One biased qubit and two modes with anisotropic and quadrature coupling

With Pauli matrices X, Y, Z and untruncated oscillators a and b, in units of a's quantum,
H = 0.1X + 1.5Z + a†a + 1.5b†b + [(0.4X + 0.2iY)a† + h.c.] + [0.5iYb† + h.c.].
Bound the ground energy E from below, by sums of squares and by constraints on the ground state's moments.

Bounds are rounded outwards (lower ones down, upper ones up). Gaps and percentages come from the printed numbers, unless stated otherwise.

H is real. A Ritz state with up to 6 quanta gives E ≤ −1.64820864, which is S ≈ 0.145 below the uncoupled level at −1.503. Dropping the squares A†A with A = 0.4X + 0.2iY + a and 1.5A†A with A = (1/3)iY + b leaves −11/30 + 0.1X + 1.66Z, so E ≥ −2.0297, a gap of 2.6 S.

Any other squares A†A may be dropped too, if what remains acts on the qubit alone. Letting A combine a, a†, b, b† and qubit operators of the same symmetry gives −1.6561, closing 98% of that gap. Further terms in A, the best pair first, with the runners-up in brackets:
Za and Za†: −1.6499, 99.6% closed (in their place, the pair with Zb would reach about −1.6518 and that with Xa −1.6561).
Zb and Zb†: −1.64832, 99.97% closed (in their place, the pair with iYa would reach about −1.64982 and that with iYb −1.64984).

Pruned and rounded, such a certificate is H = R + Σ Qᵢⱼvᵢ†vⱼ, with Q positive semidefinite and given by its lower triangle:
v = (X, iY, Z, a, a†, b, b†),
Q = [0.757; −0.75, 0.79; −0.046, 0.05, 0.004; 0.178, −0.028, 0.015, 0.931; 0.222, −0.228, −0.015, 0, 0.069; −0.168, 0.339, 0.01, −0.049, −0.043, 1.461; 0.168, −0.161, −0.01, 0.043, 0.049, 0, 0.039].
Expanding reproduces H's terms with oscillators, here up to adjoints:
Xa: 0.178 + 0.222 = 0.4
iYa: 0.028 − 0.228 = −0.2
iYb: −0.339 − 0.161 = −0.5
a†a: 0.931 + 0.069 = 1
b†b: 1.461 + 0.039 = 1.5
Za: 0.015 − 0.015 = 0
Xb: −0.168 + 0.168 = 0
Zb: 0.01 − 0.01 = 0
ab: 0.043 − 0.043 = 0
b†a: −0.049 + 0.049 = 0
What remains is R = −1.659, so E ≥ −1.659. This short version closes 97% of the first gap.

Allowing every A that is linear in the oscillators is the same as minimizing ⟨H⟩ over moments of degree 2 with all ⟨A†A⟩ ≥ 0, and gives −1.648299. An eigenstate also has ⟨[H, O]⟩ = 0, which that optimum violates. For example, with shares from unrounded bounds:
[H, iYb] = 0.5 + 3Xb − 1.5iYb − 0.2Zb − 0.8(Zab + Za†b) has the mean −0.0013. Imposed alone, it closes under 1% of what is left.
[H, Xb] = 0.5Z − 1.5Xb + 3iYb − 0.4(Zab − Za†b) − Zb² + Zb†b has the mean −0.0011. Imposed alone, it closes under 1% of what is left.
A ground state has ⟨O†[H, O]⟩ ≥ 0 as well, since O cannot lower its energy. The cases that limit the fourth moments are
O = a²: ⟨0.8Xa†²a + 0.4iYa†²a + 2a†²a²⟩ ≤ 0.
O = ab: ⟨0.5iYa†b†a + 0.4Xa†b†b + 0.2iYa†b†b + 2.5a†b†ab⟩ ≤ 0.
O = b²: ⟨iYb†²b + 3b†²b²⟩ ≤ 0.

In the table O runs over the products whose commutator fits the degree, and ⟨Oᵢ†[H, Oⱼ]⟩ is a positive matrix.
constraints | moments | lower bound | gap/S | time
degree 2: squares | 32 | −1.648299 | 6.2e-4 | 7 ms
and [H, O] | 32 | −1.648256 | 3.3e-4 | 9 ms
and O†[H, O] | 32 | −1.648256 | 3.3e-4 | 10 ms
degree 4: squares alone | 145 | −1.648299 | 6.2e-4 | 40 ms
and O†[H, O] for O = a², ab, b² | 145 | −1.64820872 | 5.5e-7 | 40 ms
and [H, O] | 145 | −1.64820869 | 3.4e-7 | 40 ms
and O†[H, O] | 145 | −1.64820865* | 6.9e-8 | 70 ms
*Proved, but the solver was too inaccurate to tell whether these constraints give more.
Squares of degree 4 alone gain nothing, as their quartic terms cannot cancel. The solver's residuals are bounded with the ground state's ‖aᵏψ‖ ≤ 0.6ᵏ and ‖bᵏψ‖ ≤ (1/3)ᵏ, which follow from taking those powers for O. Maximizing ⟨H⟩ under the last row's constraints gives E ≤ −1.6482086 with no trial state.

With ⟨H⟩ held below the Ritz bound, the sixth row encloses these moments of the equal mixture of ground states:
moment | first row's optimum (uncertified) | proved
⟨X⟩ | −0.071 | [−0.0710, −0.0709]
⟨Z⟩ | −0.931 | [−0.9312, −0.9311]
⟨Xa⟩ | −0.147 | [−0.1470, −0.1469]
⟨iYa⟩ | 0.142 | [0.1413, 0.1414]
⟨iYb⟩ | 0.114 | [0.1140, 0.1141]
⟨a²⟩ | 0.031 | [0.0305, 0.0306]
⟨a†a⟩ | 0.023 | [0.0233, 0.0234]
⟨b†b⟩ | 0.014 | [0.0136, 0.0137]